H in a magnetic field of 4 and in a tube of radius 1.5, m = −1, odd in z: a lower bound from the local energy, built term by term

An electron moves at distance r from a charge 1 fixed at the origin, and at distance ρ from the z axis. A magnetic field of strength 4 is parallel to z. In the symmetric gauge, and with spin left out, it adds 4²/8 times the squared distance from the axis, and 4/2 times the angular momentum about it. A hard wall confines it to ρ ≤ 1.5. E is the lowest level with angular momentum −1 about the z axis that is odd in z. In atomic units
  H = −∇²/2 + V, with V = −1/r − 2 + 2ρ².
A large variational calculation gives E ≈ 2.36981 (computed). The task is to prove a lower bound without a basis set.

The configurations are 0 ≤ ρ ≤ r with ρ ≤ 1.5. The lowest state is unique and has no nodes beyond those that its symmetry forces, so it is χ times a function of r and ρ, where χ = (x − iy)z. As ∇²χ = 0, ∇²(χf) = χΔf, where Δf = ∇²f + 2∇χ·∇f/χ. Then
  |∇r|² = 1, |∇ρ|² = 1, ∇r·∇ρ = ρ/r, Δr = 6/r, Δρ = 3/ρ.

The local energy of φ = χ exp(−S) is
  W = Hφ/φ = V + ΔS/2 − |∇S|²/2.
For any state ψ of this form, integration by parts gives ⟨ψ|H − W|ψ⟩ = ∫|∇ψ − ψ∇φ/φ|²/2 ≥ 0, so E ≥ inf W (Barta's inequality). Here S must be finite inside the region. It may have cusps, but no kink across a surface, which would add a delta function to W. W is concave in the coefficients of S, so optimizing them is a convex problem with one constraint for each configuration, and only a few constraints are active. Adding a multiple of f to S changes W at the rate Δf/2 − ∇S·∇f. It can raise the best bound by at most its coefficient times the sum of these rates, weighted by the active constraints' Lagrange multipliers. Limits are for ε → 0⁺. Where W diverges, the constraint is that its leading coefficient is not negative, and the rates are those of that coefficient. The rates use the printed coefficients. Multipliers and optimized values are only computed. The multipliers add up to 1, apart from those where W diverges, and negligible ones are left out. “Proved” means that W ≥ the bound, with its denominators cleared, was verified rigorously for all configurations by Bernstein subdivision. Proved bounds are rounded down, and the gaps and their percentages come from the bounds and E as printed.

Start with S = αr + β ln(2.25 − ρ²), for which
  W = (3α − 1)/r − α²/2 − 2 + 2ρ² − 4β/(2.25 − ρ²) + 2αβρ²/(r(2.25 − ρ²)) − 2(β² + β)ρ²/(2.25 − ρ²)².
With β = −1 and α = 0.4, E ≥ −0.4 is proved, which leaves a gap of 2.8 to the computed E.
At the optimum, the active constraints are:
  (1) r = 5, ρ = 0 (along the axis): W = −α²/2 + 3α/5 − 16β/9 − 11/5, multiplier 0.56
  (2) r = 1/ε, ρ = 0 (far away, along the axis): W → −α²/2 − 16β/9 − 2, multiplier 0.44
  (3) r = 1.5, ρ = 1.5 − ε (at the wall, perpendicular to the axis): ε²W → −β²/2 − β/2, multiplier 3.6
Constraint (1) lies on ρ = 0, where
  W = (3α − 1)/r − α²/2 − 16β/9 − 2.

Each new term comes from a scan of simple ones, with constants sized from the variational wave function. Every candidate in turn is added, with all the coefficients roughly optimized, and one is picked by how much of the gap it closes, with a penalty for a long Δf. The other candidates shown are sampled afterwards, favouring those that gain, but leaving out any that beat it or nearly tie. Pairs of the candidates shown are tried too, though some may be skipped. A pair is kept only if it looks clearly better than those tried that include the term picked and have no tiny coefficient. The search also tries dropping a term that it added earlier, or changing any constant in it. These tries are reported only when they are adopted.

Round 1. About 60 candidates are tried for a term γf, including these:
  f = ρ⁴/(1 + r)³, Δf = 24ρ²/(1 + r)³ − 42ρ⁴/(r(1 + r)⁴) + 12ρ⁴/(1 + r)⁵.
  f = r²ρ²/(3 + r²), Δf = 8r²/(3 + r²) + 22ρ²/(3 + r²) − 30r²ρ²/(3 + r²)² + 8r⁴ρ²/(3 + r²)³.
  f = ln(2 + ρ), Δf = 3/(ρ(2 + ρ)) − 1/(2 + ρ)². It makes εW → 3γ/4 at r = 5 + ε, ρ = ε, so γ ≥ 0.
  f = ln(2 + ρ²), Δf = 8/(2 + ρ²) − 4ρ²/(2 + ρ²)².
  f = ρ⁴/r², Δf = 24ρ²/r² − 22ρ⁴/r⁴.
With all the coefficients optimized again:
  f | rates at (1), (2), (3) | weighted sum | best γ | bound
  ρ⁴/(1 + r)³ | 0, 0, 0 | 0 | no gain (meaning under about 1% of what is left to gain)
  r²ρ²/(3 + r²) | 3.6, 4, 0 | 3.8 | 0.74 | 1.67
  ln(2 + ρ) | +∞, +∞, 0 | +∞ | 2.3 | 1.71
  ln(2 + ρ²) | 2, 2, 0 | 2 | 1.3 | 2.03
  ρ⁴/r² | 0, 0, 0 | 0 | no gain
Keep ln(2 + ρ²), so that S = αr + β ln(2.25 − ρ²) + γ ln(2 + ρ²).
With γ = 1.28, β = −0.99 and α = 0.56, E ≥ 2.02 is proved, which leaves a gap of 0.35.
At the optimum, the active constraints are:
  (1) r = 0.94, ρ = 0.94 (perpendicular to the axis): multiplier 0.617
  (2) r = 1/ε + 0.52, ρ = 0.52 (far away, along the axis): multiplier 0.38
  (3) r = 1.45, ρ = 1.45 (perpendicular to the axis): multiplier 0.003
Constraint (1) lies on r = ρ, where
  W = (3α − 1)/ρ − 2 + 2ρ² + 4γ/(2 + ρ²) − 2γρ²/(2 + ρ²)² − 16β/(9 − 4ρ²) − 32βρ²/(9 − 4ρ²)² − (α + 2γρ/(2 + ρ²) − 8βρ/(9 − 4ρ²))²/2.

Round 2. About 60 candidates are tried for a term δf, including these:
  f = r³, Δf = 24r. It makes ε⁴W → −9δ²/2 at r = 1/ε, ρ = 0, so δ = 0.
  f = r²ρ²/(3 + r²).
  f = ln(10 + r), Δf = 6/(r(10 + r)) − 1/(10 + r)².
  f = ρ²/(2 + ρ²), Δf = 32/(2 + ρ²)³.
With all the coefficients optimized again:
  f | rates at (1), (2), (3) | weighted sum | best δ | bound
  r²ρ²/(3 + r²) | 0.59, 2.8, −36 | 1.3 | 0.42 | 2.27
  ln(10 + r) | 0.036, 0, −1.7 | 0.017 | 3.5 | 2.05
  ρ²/(2 + ρ²) | −0.58, 0.92, −7.0 | −0.029 | −0.26 | 2.04
Keep r²ρ²/(3 + r²), so that S = αr + β ln(2.25 − ρ²) + γ ln(2 + ρ²) + δr²ρ²/(3 + r²).
With δ = 0.42, γ = 0.87, β = −0.88 and α = 0.62, E ≥ 2.265 is proved, which leaves a gap of 0.10.
At the optimum, the active constraints are:
  (1) r = 1.85, ρ = 0.71 (at 23° to the axis): multiplier 0.89
  (2) r = 5.35, ρ = 1.24 (at 13° to the axis): multiplier 0.06
  (3) r = 1.33, ρ = 1.33 (perpendicular to the axis): multiplier 0.05

Round 3. About 60 candidates are tried for a term ηf, including these:
  f = ρ⁴/r³, Δf = 24ρ²/r³ − 30ρ⁴/r⁵.
  f = ln(1 + r), Δf = 6/(r(1 + r)) − 1/(1 + r)².
  f = ρ³/(10 + r), Δf = 15ρ/(10 + r) − 12ρ³/(r(10 + r)²) + 2ρ³/(10 + r)³.
  f = ρ⁶/r⁵, Δf = 48ρ⁴/r⁵ − 60ρ⁶/r⁷.
The rates are left out, because not all their weighted sums are reliable.
With all the coefficients optimized again:
  f | best η | bound
  ρ⁴/r³ | no gain
  ln(1 + r) | −0.42 | 2.296
  ρ³/(10 + r) | 0.17 | 2.272
  ρ⁶/r⁵ | −0.061 | 2.283
Keep ln(1 + r), so that S = αr + β ln(2.25 − ρ²) + γ ln(2 + ρ²) + δr²ρ²/(3 + r²) + η ln(1 + r).
With η = −0.4, δ = 0.38, γ = 0.89, β = −0.905 and α = 0.76, E ≥ 2.293 is proved, which leaves a gap of 0.077.
At the optimum, the active constraints are:
  (1) r = 2.8, ρ = 0.84 (at 17° to the axis): multiplier 0.65
  (2) r = 1.1, ρ = 0.5 (at 27° to the axis): multiplier 0.26
  (3) r = 1.35, ρ = 1.35 (perpendicular to the axis): multiplier 0.05
  (4) r = 1/ε + 0.8, ρ = 0.8 (far away, along the axis): multiplier 0.04
Constraint (4) lies on r = 1/ε + ρ, where
  W → −α²/2 + 4δ − 2 + 2ρ² + 4γ/(2 + ρ²) − 2γρ²/(2 + ρ²)² − 16β/(9 − 4ρ²) − 32βρ²/(9 − 4ρ²)² − (2δρ + 2γρ/(2 + ρ²) − 8βρ/(9 − 4ρ²))²/2.

Round 4. About 55 candidates are tried for a term ζf, including these:
  f = ρ⁶, Δf = 48ρ⁴.
  f = ρ⁶/r⁵.
  f = r²ρ²/(10 + r²), Δf = 8r²/(10 + r²) + 22ρ²/(10 + r²) − 30r²ρ²/(10 + r²)² + 8r⁴ρ²/(10 + r²)³.
  f = ln(0.3 + ρ), Δf = 3/(ρ(0.3 + ρ)) − 1/(0.3 + ρ)². It makes εW → 5ζ at r = 5 + ε, ρ = ε, so ζ ≥ 0.
  f = ρ³/r², Δf = 15ρ/r² − 18ρ³/r⁴.
With all the coefficients optimized again:
  f | rates at (1), (2), (3), (4) | weighted sum | best ζ | bound
  ρ⁶ | 6.41, 1.27, −124, 5.81 | −1.5 | −0.0074 | 2.302
  ρ⁶/r⁵ | 0.034, 0.59, −12, 0 | −0.42 | −0.028 | 2.301
  r²ρ²/(10 + r²) | 0.17, 0.46, −3.8, 0.73 | 0.069 | no gain
  ln(0.3 + ρ) | −0.75, 1.4, −4.1, −0.57 | −0.35 | no gain
  ρ³/r² | 0.19, 1.8, −8.7, 0 | 0.16 | 0.010 | 2.297
Keep ρ⁶, so that S = αr + β ln(2.25 − ρ²) + γ ln(2 + ρ²) + δr²ρ²/(3 + r²) + η ln(1 + r) + ζρ⁶.
With ζ = −0.007, η = −0.4, δ = 0.36, γ = 0.86, β = −0.97 and α = 0.743, E ≥ 2.301 is proved, which leaves a gap of 0.069.
At the optimum, the active constraints are:
  (1) r = 2.8, ρ = 0.85 (at 18° to the axis): multiplier 0.78
  (2) r = 1.07, ρ = 0.45 (at 25° to the axis): multiplier 0.2
  (3) r = 1.39, ρ = 1.39 (perpendicular to the axis): multiplier 0.02

Round 5. About 55 candidates are tried for a term κf, including these:
  f = ρ²/(1 + r)², Δf = 8/(1 + r)² − 20ρ²/(r(1 + r)³) + 6ρ²/(1 + r)⁴.
  f = ρ, Δf = 3/ρ. It makes εW → 3κ/2 at r = 5 + ε, ρ = ε, so κ ≥ 0.
  f = ρ⁴, Δf = 24ρ².
  f = ln(0.3 + ρ). It makes εW → 5κ at r = 5 + ε, ρ = ε, so κ ≥ 0.
With all the coefficients optimized again:
  f | rates at (1), (2), (3) | weighted sum | best κ | bound
  ρ²/(1 + r)² | 0.010, 0.56, −2.2 | 0.076 | 0.50 | 2.323
  ρ | −0.48, 2.2, −9.0 | −0.11 | no gain
  ρ⁴ | 3.2, 2.0, −85 | 1.2 | 0.034 | 2.326
  ln(0.3 + ρ) | −0.80, 2.1, −5.5 | −0.31 | no gain
Keep ρ⁴, so that S = αr + β ln(2.25 − ρ²) + γ ln(2 + ρ²) + δr²ρ²/(3 + r²) + η ln(1 + r) + ζρ⁶ + κρ⁴.
With κ = 0.034, ζ = −0.021, η = −0.35, δ = 0.29, γ = 0.861, β = −0.999 and α = 0.725, E ≥ 2.325 is proved, which leaves a gap of 0.045.
At the optimum, the active constraints are:
  (1) r = 2.48, ρ = 0.89 (at 21° to the axis): multiplier 0.58
  (2) r = 1.13, ρ = 0.39 (at 20° to the axis): multiplier 0.25
  (3) r = 1/ε + 0.65, ρ = 0.65 (far away, along the axis): multiplier 0.09
  (4) r = 1.29, ρ = 1.29 (perpendicular to the axis): multiplier 0.08
  (5) r = 1.5, ρ = 1.5 − ε (at the wall, perpendicular to the axis): ε²W → −β²/2 − β/2, multiplier 0.31

Round 6. About 50 candidates are tried for a term νf, including these:
  f = ρ²/(0.3 + ρ), Δf = 8/(0.3 + ρ) − 7ρ/(0.3 + ρ)² + 2ρ²/(0.3 + ρ)³.
  f = ρ⁴/r³.
  f = ln(0.2 + ρ²), Δf = 8/(0.2 + ρ²) − 4ρ²/(0.2 + ρ²)².
  f = r³. It makes ε⁴W → −9ν²/2 at r = 1/ε, ρ = 0, so ν = 0.
  f = ρ²/(r(3 + r)), Δf = 8/(r(3 + r)) − 8ρ²/(r³(3 + r)) − 8ρ²/(r²(3 + r)²) + 2ρ²/(r(3 + r)³).
  f = ρ⁴/(1 + r), Δf = 24ρ²/(1 + r) − 14ρ⁴/(r(1 + r)²) + 2ρ⁴/(1 + r)³.
  f = ρ³/(3 + r), Δf = 15ρ/(3 + r) − 12ρ³/(r(3 + r)²) + 2ρ³/(3 + r)³.
With all the coefficients optimized again:
  f | rates at (1), (2), (3), (4), (5) | weighted sum | best ν | bound
  ρ²/(0.3 + ρ) | −0.597, 2.62, 0.767, −4.51, 0 | 0.017 | no gain
  ρ⁴/r³ | 0.15, 0.95, 0, −8.2, 0 | −0.33 | −0.028 | 2.330
  ln(0.2 + ρ²) | −1.85, 6.79, 0.961, −6.92, 0 | 0.16 | no gain
  ρ²/(r(3 + r)) | −0.022, 0.60, 0, −1.2, 0 | 0.041 | 0.12 | 2.329
  ρ⁴/(1 + r) | 0.75, 0.73, 0, −13, 0 | −0.42 | −0.065 | 2.340
  ρ³/(3 + r) | 0.17, 0.59, 0, −4.4, 0 | −0.11 | −0.23 | 2.337
Keep ρ⁴/(1 + r), so that S = αr + β ln(2.25 − ρ²) + γ ln(2 + ρ²) + δr²ρ²/(3 + r²) + η ln(1 + r) + ζρ⁶ + κρ⁴ + νρ⁴/(1 + r).
With ν = −0.06, κ = 0.06, ζ = −0.021, η = −0.4, δ = 0.25, γ = 0.923, β = −0.999 and α = 0.738, E ≥ 2.339 is proved, which leaves a gap of 0.031.

In all, S = 0.738r − 0.999 ln(2.25 − ρ²) + 0.923 ln(2 + ρ²) + 0.25r²ρ²/(3 + r²) − 0.4 ln(1 + r) − 0.021ρ⁶ + 0.06ρ⁴ − 0.06ρ⁴/(1 + r)
gives E ≥ 2.339. The gap is 1.1% of the first one. Optimized, all the terms give 2.340, and leaving out one that was added earlier would give:
  without ln(2 + ρ²): 2.07
  without r²ρ²/(3 + r²): 2.17
  without ln(1 + r): 2.323
  without ρ⁶: 2.297
  without ρ⁴: 2.303